Casimir inequalities for a spin-(½, 1, ½, ½) Heisenberg branched chain with four sites and two pendant spins per cell

Each cell n ∈ ℤ has spins aₙ, bₙ, cₙ and dₙ of lengths ½, 1, ½ and ½ (ħ = 1), and

H = Σₙ [2 (aₙ·bₙ + bₙ·cₙ + cₙ·dₙ) + 3 bₙ·bₙ₊₁].

Bound the ground-state energy per cell, e, in exact rationals by adding angular momenta.

Bounds and percentage ranges are rounded outwards (lower ends down, upper ends up), but a fraction's decimal after ≈ is rounded to the nearest. The gap and percentages come from the printed bounds.

Averaged over n, let x = ⟨aₙ·bₙ⟩, y = ⟨bₙ·cₙ⟩, z = ⟨bₙ·bₙ₊₁⟩ and u = ⟨cₙ·dₙ⟩, so that e = 2x + 2y + 3z + 2u. A block here is two groups of spins, with one coupling inside each and one between them. The pairs in a group of total length A add up to [A(A + 1) − Σs(s + 1)]/2, and groups of lengths A ≥ B have a scalar product in [−B(A + 1), AB]. A block's lowest level is a linear inequality on the means, and a linear program combines these.

Single bonds give x ≥ −1, y ≥ −1, z ≥ −2 and u ≥ −3/4, so e ≥ −2 − 2 − 6 − 3/2 = −23/2 = −11.5.

Blocks of three spins:
- c₁·(b₁ + d₁) ≥ −½×(3/2 + 1), so y + u ≥ −5/4 (the last optimum had −7/4).
- b₂·(b₁ + b₃) ≥ −1×(2 + 1), so z ≥ −3/2 (was −2).
Then e = 2x + 2(y + u) + 3z ≥ −2 − 5/2 − 9/2 = −9. An optimal point is x = −1, y = −1, z = −3/2, u = −1/4.

Blocks of four spins:
- b₂·(b₁ + a₂ + b₃) ≥ −1×(5/2 + 1), so x + 2z ≥ −7/2 (was −4).
Then e = (1/2)x + (3/2)(x + 2z) + 2(y + u) ≥ −1/2 − 21/4 − 5/2 = −33/4 = −8.25. An optimal point is x = −1, y = −1/2, z = −5/4, u = −3/4. Such blocks of five or six gain nothing in x, y, z and u alone.

All two-group blocks of up to six among nine consecutive spins (ordered a₁, b₁, c₁, d₁, a₂, …), with 26 unknowns, stay at −33/4.

From above, take products of blocks in which two groups at full length are coupled to their least total spin. The projection theorem gives the moments, and a bond between blocks has their product. Periods of 1 and 2 cells were searched.
- Single spins, repeated every two cells: point a₁, c₁, b₂, d₂ up and b₁, d₁, a₂, c₂ down. Then x = −1/2, y = −1/2, z = −1 and u = −1/4, so e ≤ −11/2 = −5.5.
- Pairs: nothing lower was found.
- Up to five spins, repeated every two cells: couple a₁ + b₂ (spin 3/2) with b₁ + a₂ (spin 3/2) to a singlet, so that, for example, ⟨a₁·a₂⟩ = −5/12, ⟨b₁·b₂⟩ = −5/3 and ⟨a₁·b₁⟩ = −5/6; couple c₁ with d₁ to a singlet, so that ⟨c₁·d₁⟩ = −3/4; likewise c₂ with d₂. Then x = −5/6, y = 0, z = (−5/3 + 0)/2 = −5/6 and u = −3/4, so e ≤ −17/3 ≈ −5.6667.

Numerically, locally translation-invariant density matrices on 9 spins certify e ≥ −7.613 (0.7 s for the best cluster tried), and a matrix-product state of bond dimension 32 certifies e ≤ −7.251 (1 s). The gap between the rational bounds −33/4 and −17/3 is 2.58, about 36% of |e| ≈ 7.251. By the numerical bounds, the rational lower bound's own error is 24 to 39% of that gap.

The matrix-product state has x = −0.7202, y = −0.4740, z = −1.2128 and u = −0.6126 (uncertified). Its excess over −33/4, which includes its own error, is the sum of each inequality's slack times its multiplier:

inequality | slack | multiplier | product
x ≥ −1 | 0.2798 | 1/2 | 0.1399
x + 2z ≥ −7/2 | 0.3542 | 3/2 | 0.5313
y + u ≥ −5/4 | 0.1634 | 2 | 0.3268

These products, from the rounded means, add up to 0.9980.

With coupling J on the x, y and u bonds, e = Jx + Jy + 3z + Ju. The inequalities above give:

J | optimal x, y, z, u | e ≥
0 to 3/2 | −1/2, −1/2, −3/2, −3/4 | −9/2 − (7/4)J
3/2 to 12 | −1, −1/2, −5/4, −3/4 | −15/4 − (9/4)J